Bounds from concavity in the extended Hubbard model of poly(1,3-cyclobutadienylene amine)

An infinite chain of C4H3N units is modelled by one π orbital on each of the sites A, B, C, D (carbon); E (NH). Each cell's bonds, with the far end's cell offset in brackets, are of two types:
  α: A–B, A–D, B–C, C–D, with t = 2.4
  β: C–E, E–A(1), with t = 2.1
Coordination numbers are 3 for A and C, and 2 for B, D and E.

  H = Σ_bonds [−t T_ij + V q_i q_j] + Σ_sites [(U/2) q_i² + ε q_i],

with T_ij = Σ_σ (c†_iσ c_jσ + h.c.) and q_i = n_i − Z_i. Here V = 4 and U = 10; ε = 0, Z = 1 on A, B, C and D; ε = −1, Z = 2 on E. Energies are in eV. There are n = 6/5 electrons per site, or 6 per cell, and e is the ground-state energy per site. What do energy bounds at other values of U prove about w = ⟨∂H/∂U⟩ per site, in any ground state at U = 10?

Bounds on e and w are rounded outwards (lower ones down, upper ones up), and a tiny safety margin can shift even round values. Gaps come from the printed numbers.

Here w = 0.2⟨q_i² on A and C⟩ + 0.2⟨q_i² on B and D⟩ + 0.1⟨q_i² on E⟩, averaged over equivalent terms. The ground state at U = 10 is a trial state at any other U, so e(U) ≤ e(10) + (U − 10)w. A lower bound at a larger U therefore limits w from below, and one at a smaller U from above.

Lower bounds come from Anderson's argument. In a symmetry-averaged state equivalent terms have equal means, so one cell of H − μ Σ q_i has the same mean as any cluster operator h with the same total coefficient for each type of term. That mean is at least the lowest level of h over all particle numbers. The equivalent sites are A ~ C and B ~ D. The coefficients are optimized on the sites B0 C0 D0 E0, and then on C0 E0 A1 B1 C1 D1 E1 A2, there with T_ij and S_i·S_j allowed on further pairs (S_i the spin at i), in 5 s a point. Sites are named by position, so B1 is site B of cell 1. Upper bounds are from matrix-product states of bond dimension up to 56. The gap between the two is given relative to the energy that the upper bound gains over uncorrelated sites, filled at random so as to minimize just the on-site terms. These have energy 0.

At U = 10, with sites numbered from 1 as listed, the coefficients on four sites, at μ = 0.03, round to
  h = −9.6(T_12 + T_23)/2 − 4.2 T_24 + 10 q_2² + 10(q_1² + q_3²)/2 + 5 q_4² + 16(q_1 q_2 + q_2 q_3)/2 + 8 q_2 q_4 − 1.03 q_4 − 0.06 q_2 − 0.06(q_1 + q_3)/2.
With 0, 1, 2, … electrons the lowest levels are about 74.18, 29.78, 2.42, −6.29, −9.08, −10.987, −8.59, 6.49, 35.88. The proved minimum gives e ≥ −10.9866/5 ≥ −2.1974.

At U = 20, the coefficients on four sites, at μ = −0.75, round to
  h = −9.6(T_12 + T_23)/2 − 4.2 T_24 + 20 q_2² + 20(q_1² + q_3²)/2 + 10 q_4² + 16(q_1 q_2 + q_2 q_3)/2 + 8 q_2 q_4 − 0.25 q_4 + 1.5 q_2 + 1.5(q_1 + q_3)/2.
The levels are about 109.50, 56.51, 24.01, 9.09, −0.34, −6.165, 2.13, 18.92, 59.00. The proved minimum gives e ≥ −6.1652/5 ≥ −1.2331.

The table's other lower bounds, including all those on 8 sites, come from separate certificates that are not shown. Unless stated otherwise, what follows uses the better lower bound in each row.
U | lower bound, 4 sites | lower bound, 8 sites | upper bound | gap
0 | −5.0296 | −4.3806 | – | –
2.5 | −4.0163 | −3.3853 | – | –
5 | −3.1308 | −2.5443 | −2.5183 | 1.0%
7.5 | −2.5722 | −1.8011 | – | –
10 | −2.1974 | −1.4463 | −1.4374 | 0.62%
15 | −1.6196 | −1.0625 | – | –
20 | −1.2331 | −0.8251 | −0.8244 | 0.085%
30 | −0.8015 | −0.5571 | – | –
40 | −0.5844 | −0.4158 | – | –

The chords from U = 10 are:
  to 0: w ≤ (−1.4374 + 4.3806)/10 ≤ 0.295
  to 2.5: w ≤ (−1.4374 + 3.3853)/7.5 ≤ 0.260
  to 5: w ≤ (−1.4374 + 2.5443)/5 ≤ 0.222
  to 7.5: w ≤ (−1.4374 + 1.8011)/2.5 ≤ 0.146
  to 15: w ≥ (−1.0625 + 1.4374)/5 ≥ 0.074
  to 20: w ≥ (−0.8251 + 1.4374)/10 ≥ 0.061
  to 30: w ≥ (−0.5571 + 1.4374)/20 ≥ 0.044
  to 40: w ≥ (−0.4158 + 1.4374)/30 ≥ 0.034
So 0.074 ≤ w ≤ 0.146, from U = 15 and 7.5. The trial state has 0.097 (uncertified). With four sites the range is 0.031 to 0.339.

At U = 5 the best chords go to 7.5 and 2.5: w ≥ (−1.8011 + 2.5183)/2.5 ≥ 0.286 and w ≤ (−2.5183 + 3.3853)/2.5 ≤ 0.347, against 0.322 in the trial state.
At U = 20 the best chords go to 30 and 15: w ≥ (−0.5571 + 0.8244)/10 ≥ 0.026 and w ≤ (−0.8244 + 1.0625)/5 ≤ 0.048, against 0.038 in the trial state.
Thus w falls by at least 0.238 from U = 5 to 20. Concavity also fills in the table: e(12.5) is at least the average of −1.4463 and −1.0625, so at least −1.2544, and at most −1.4374 + 2.5 × (0.146) ≤ −1.0724 eV.